Exactly solvable pieces for the spin-3/2 Heisenberg model on a modulated simple cubic lattice, J = (1, 1/2, 1/3, 1/4)

Spins 3/2 sit on an infinite simple cubic lattice with a periodic pattern of couplings. Its 3D cell has two sites (A1, A2), and A1(1,0,0) is A1 shifted by (1,0,0) cells. Each cell's six bonds form four symmetry classes:
class 1, J₁ = 1: A1–A1(1,0,0), A2–A2(1,0,0) (making chains)
class 2, J₂ = 1/2: A1–A2(0,1,0) (making dimers)
class 3, J₃ = 1/3: A1–A2(0,0,1) (making dimers)
class 4, J₄ = 1/4: A1–A2, A1–A2(0,1,1) (making chains)
H = Σ J Sᵢ·Sⱼ counts each bond once, with ħ = 1. Bound the ground-state energy per site, e.

Decimal bounds are rounded outwards (lower ones down, upper ones up). Gaps and percentages come from the printed numbers.

Let cₖ be the mean of ⟨S·S⟩ over class k. The classes have 1, 1/2, 1/2 and 1 bonds per site, so e = c₁ + (1/4)c₂ + (1/6)c₃ + (1/4)c₄. An operator inequality on a small piece, averaged over its symmetry copies, constrains c₁, c₂, c₃ and c₄ in any state. Minimizing e under such constraints gives a lower bound. A piece's sites are numbered as listed, and a sum of spins shares its letter with its quantum number.

Single bonds allow −15/4 ≤ c₁, c₂, c₃, c₄ ≤ 9/4, so e ≥ −25/4, with the optimum c = (−15/4, −15/4, −15/4, −15/4).

Stars.
(a) On the three-arm star {A1, A1(1,0,0), A1(−1,0,0), A2(0,1,0)}, K = S₂+S₃+S₄ and T = S₁+K give S₁·K = (1/2)T(T+1) − (1/2)K(K+1) − 15/8, with minimum −33/4 at (K, T) = (9/2, 3) (next −27/4 at (7/2, 2), then −21/4 at (5/2, 1)). Its bonds 1–2, 1–3 (class 1) and 1–4 (class 2) give 2c₁ + c₂ ≥ −33/4, which the last optimum's −45/4 violates.
(b) The three-arm star {A1, A1(1,0,0), A1(−1,0,0), A2(0,0,1)} has the levels of (a). Its bonds 1–2, 1–3 (class 1) and 1–4 (class 3) give 2c₁ + c₃ ≥ −33/4, which the last optimum's −45/4 violates.
(c) On the four-arm star {A1, A2, A1(1,0,0), A1(−1,0,0), A2(0,1,1)}, K = S₂+S₃+S₄+S₅ and T = S₁+K give S₁·K = (1/2)T(T+1) − (1/2)K(K+1) − 15/8, with minimum −21/2 at (K, T) = (6, 9/2) (next −9 at (5, 7/2), then −15/2 at (4, 5/2)). Its bonds 1–3, 1–4 (class 1) and 1–2, 1–5 (class 4) give 2c₁ + 2c₄ ≥ −21/2, which the last optimum's −15 violates.
(d) The four-arm star {A1, A1(1,0,0), A1(−1,0,0), A2(0,1,0), A2(0,0,1)} has the levels of (c). Its bonds 1–2, 1–3 (class 1), 1–4 (class 2) and 1–5 (class 3) give 2c₁ + c₂ + c₃ ≥ −21/2, which the last optimum's −15 violates.
By (a), (b), (c) and (d), e = (5/24)(2c₁ + c₂) + (1/8)(2c₁ + c₃) + (1/8)(2c₁ + 2c₄) + (1/24)(2c₁ + c₂ + c₃) ≥ −55/32 − 33/32 − 21/16 − 7/16 = −9/2, now at c = (−3, −9/4, −9/4, −9/4).

Complete multipartite pieces.
(e) On the square {A1, A2(1,0,0), A2, A1(1,0,0)} (opposite corners first), K = S₁+S₂, L = S₃+S₄ and T = K+L give K·L = (1/2)T(T+1) − (1/2)L(L+1) − (1/2)K(K+1), with minimum −12 at (K, L, T) = (3, 3, 0) (next −11 at (3, 3, 1)). Its bonds 1–4, 2–3 (class 1) and 1–3, 2–4 (class 4) give 2c₁ + 2c₄ ≥ −12, which the last optimum's −21/2 satisfies.
They gain nothing, as c = (−3, −9/4, −9/4, −9/4) still satisfies all 4 inequalities kept for these pieces. The others aren't listed here.

Trial states give upper bounds.
Put A2 down and A1 up, reversing with each step along the first axis. Then 2 of 2, 1 of 1, 1 of 1 and 2 of 2 bonds are antiparallel, so c = (−9/4, −9/4, −9/4, −9/4) and e ≤ −15/4 = −3.75.
On each antiparallel bond of class 1 or 2, with i up and j down, now apply exp(−2iθ SˣᵢSʸⱼ), and write s = sin θ, u = cos θ. These gates commute, and a partner of spin S shortens a site's mean spin by u^(2S). Summing 2S over a site's partners gives m = 9. With g = uᵐ⁻¹, a gated bond's ⟨S·S⟩ is multiplied by gᵢgⱼ + s(gᵢ + gⱼ), and any other's by u^(2S) for each partner that its ends don't share:
  c₁ = −(9/4)u¹⁶ − (9/2)su⁸
  c₂ = −(9/4)u¹⁶ − (9/2)su⁸
  c₃ = −(9/4)u¹⁸
  c₄ = −(9/4)u¹⁸
At s = 0.09, c ≈ (−2.5003, −2.5003, −2.0912, −2.0912) and e ≤ −3.9967.

Each row keeps the pieces above it, except in the last column. Gaps run from the exact fractions above to the −3.9967 of the gated state, relative to its magnitude.
pieces added | inequalities kept for these pieces (the strongest for each left side) | e ≥ | gap | e ≥ from these and single bonds
single bonds | 8 | −6.2500 | 56% | −6.2500
stars | 28 | −4.5000 | 13% | −4.5000
complete multipartite pieces | 4 | −4.5000 | 13% | −5.2500
The last column also rests on:
  2c₁ + 2c₂ ≥ −12, from equal weights on the square {A1, A2(1,1,0), A1(1,0,0), A2(0,1,0)} (opposite corners first)
  2c₁ + 2c₃ ≥ −12, from equal weights on the square {A1, A2(1,0,1), A1(1,0,0), A2(0,0,1)} (opposite corners first)
  for complete multipartite pieces, e = (1/3)c₁ + (1/8)(2c₁ + 2c₄) + (1/8)(2c₁ + 2c₂) + (1/12)(2c₁ + 2c₃) ≥ −5/4 − 3/2 − 3/2 − 1 = −21/4
Of the inequalities kept in all rows together, 25 aren't printed above, as no bound in the table needs them.

So −4.5000 ≤ e ≤ −3.9967. The gated state leaves slack 0.7491 in (a), 1.1582 in (b), 1.3170 in (c) and 0.9079 in (d). Multiplied by 5/24, 1/8, 1/8 and 1/24, that is 31.0%, 28.8%, 32.7% and 7.5% of the gap of 0.5033. With e ≤ −3.9967, single bonds and the lettered inequalities force c₁ ≤ −1.496; c₂ ≤ 1.014; c₃ ≤ 1.895; c₄ ≤ 0.264.

Varying J₂ alone also uses:
  2c₁ ≥ −6, from equal weights on the two-arm star {A1, A1(1,0,0), A1(−1,0,0)}
  2c₁ + c₂ + c₄ ≥ −21/2, from equal weights on the four-arm star {A1, A2, A1(1,0,0), A1(−1,0,0), A2(0,1,0)}
The bound is then a broken line:
J₂ | optimal c | e ≥
0 to 1 | (−3, −9/4, −9/4, −9/4) | −63/16 − (9/8)J₂
1 to 2 | (−9/4, −15/4, −9/4, −9/4) | −51/16 − (15/8)J₂